Consistent marginals for the spin-½ Kitaev–Heisenberg bond-alternating chain

Each cell n ∈ ℤ has spins aₙ and bₙ of length ½ (ħ = 1), and

H = Σₙ [aₙ·bₙ + 2 (aˣₙbˣₙ + bᶻₙaᶻₙ₊₁) + 0.5 bₙ·aₙ₊₁].

Bound the ground-state energy per cell, e, by requiring a cluster's density matrix to look translation invariant.

Gaps and percentages come from the printed, rounded numbers, unless stated otherwise.

On the consecutive sites a₁, b₁, a₂, b₂, a₃ (written a₁…a₃), sharing each term equally among its copies gives

K = (1/2) (a₁·b₁ + a₂·b₂) + aˣ₁bˣ₁ + aˣ₂bˣ₂ + (1/4) (b₁·a₂ + b₂·a₃) + bᶻ₁aᶻ₂ + bᶻ₂aᶻ₃,

whose translates add up to H. The sectors of K begin at −1.4357 for even parity of the number of steps down from all spins up and −1.4357 for odd. So e ≥ −1.4357 (bounds are verified and rounded outwards). Averaged over translations, the true state has the same reduced density matrix (marginal) on a₁b₁a₂ and a₂b₂a₃, and minimizing ⟨K⟩ under that condition raises the bound to −1.4032. To see what matters, each row below requires one more operator to have the same mean on all its copies in the cluster. Each was picked for its gain and simplicity, from up to 13 tried at that step.

operator | copies' means in the previous optimal density matrix | e ≥ | part of the full gain so far | lost if only this row is dropped (from unrounded values)
aₙ·bₙ | −0.69, −0.57 | −1.4094 | 81% | 16%
bᶻₙaᶻₙ₊₁ | −0.106, −0.132 | −1.4049 | 95% | 8%
aˣₙbˣₙ | −0.212, −0.205 | −1.4038 | 98% | 3%

The multipliers of these conditions add terms that cancel between translates. Rounded, they give the certificate

K′ = 0.25 a₁·b₁ + 0.75 a₂·b₂ + 0.75 aˣ₁bˣ₁ + 1.25 aˣ₂bˣ₂ + 0.25 b₁·a₂ + 0.25 b₂·a₃ + 1.25 bᶻ₁aᶻ₂ + 0.75 bᶻ₂aᶻ₃.

The sectors of K′ begin at −1.40513 for even parity and −1.40513 for odd. So e ≥ −1.4052. The last row's −1.4038 uses the multipliers before rounding, and the full −1.4032 uses all the conditions, in separate certificates.

On a₁…a₄, equal shares give −1.4163, and equal marginals on a₁…a₃ and a₂…a₄ give −1.3834.

operator | copies' means in the previous optimal density matrix | e ≥ | part of the full gain so far | lost if only this row is dropped (from unrounded values)
aₙ·bₙ | −0.71, −0.65, −0.56 | −1.3956 | 63% | 9%
bᶻₙaᶻₙ₊₁ | −0.107, −0.089, −0.127 | −1.3889 | 83% | 12%
aˣₙbˣₙ | −0.222, −0.209, −0.210 | −1.3855 | 94% | 9%
bₙ·aₙ₊₁ | −0.222, −0.180, −0.231 | −1.3836 | 99% | 6%

Rounded, the multipliers of these conditions give

K″ = 0.05 a₁·b₁ + 0.5 a₂·b₂ + 0.45 a₃·b₃ + 0.25 aˣ₁bˣ₁ + 0.95 aˣ₂bˣ₂ + 0.8 aˣ₃bˣ₃ + 0.15 b₁·a₂ + 0.25 b₂·a₃ + 0.1 b₃·a₄ + 0.6 bᶻ₁aᶻ₂ + bᶻ₂aᶻ₃ + 0.4 bᶻ₃aᶻ₄.

The sectors of K″ begin at −1.38362 for even parity and −1.38362 for odd. So e ≥ −1.3837. The last row's −1.3836 uses the multipliers before rounding, and the full −1.3834 uses all the conditions, in separate certificates.

Matrix-product states of bond dimension χ give e ≤ −1.347 (χ = 2) and −1.370 (χ = 4 to 32). The best product state found has −0.875, so the correlation energy is about 0.495. The table's three lower bounds impose no condition, equal means for the terms of H, and equal marginals. The gap from the third to −1.370 is given relative to the correlation energy.

best cluster tried of each length | states | no condition | terms of H | marginals | gap | time
a₁b₁a₂ | 8 | −1.478 | −1.478 | −1.478 | 22% | 0.3 s
a₁…b₂ | 16 | −1.478 | −1.478 | −1.478 | 22% | 0.02 s
a₁…a₃ | 32 | −1.4357 | −1.4034 | −1.4032 | 6.7% | 0.02 s
a₁…b₃ | 64 | −1.431 | −1.4034 | −1.4032 | 6.7% | 0.03 s
a₁…a₄ | 128 | −1.4163 | −1.3836 | −1.3834 | 2.7% | 0.08 s
a₁…b₄ | 256 | −1.413 | −1.3836 | −1.3834 | 2.7% | 0.9 s

Hence −1.3834 ≤ e ≤ −1.370. The lower bound comes from the marginals on a₁…b₄, by a separate certificate that is not printed. On a₁…b₄, operators outside H close 1% of the gap left at −1.3836.

uncertified mean | optimum on 5 spins | on 8 | trial state
aₙ·bₙ | −0.639 | −0.652 | −0.672
aˣₙbˣₙ | −0.207 | −0.211 | −0.219
bₙ·aₙ₊₁ | −0.238 | −0.204 | −0.171
bᶻₙaᶻₙ₊₁ | −0.116 | −0.104 | −0.088

The optimum has entropy 1.00 bits on a₁…a₃ but 1.26 on a₁b₁a₂, a drop that no translation-invariant state can have. On a₁…b₄ the drop is 0.57 bits.

With coefficient g on O = bᶻₙaᶻₙ₊₁, equal marginals within a₁…a₄ and freshly optimized trial states with χ ≤ 16 give:

g | e ≥ | e ≤ | product state | gap | ⟨O⟩ at the optimum | in the trial state
0.5 | −1.28100 | −1.28020 | −0.87500 | 0.20% | −0.036 | −0.035
1 | −1.3041 | −1.3016 | −0.8750 | 0.59% | −0.056 | −0.051
2 | −1.3834 | −1.370 | −0.875 | 2.7% | −0.104 | −0.088
3 | −1.512 | −1.480 | −1.125 | 9.0% | −0.152 | −0.135
4 | −1.684 | −1.651 | −1.375 | 12% | −0.188 | −0.197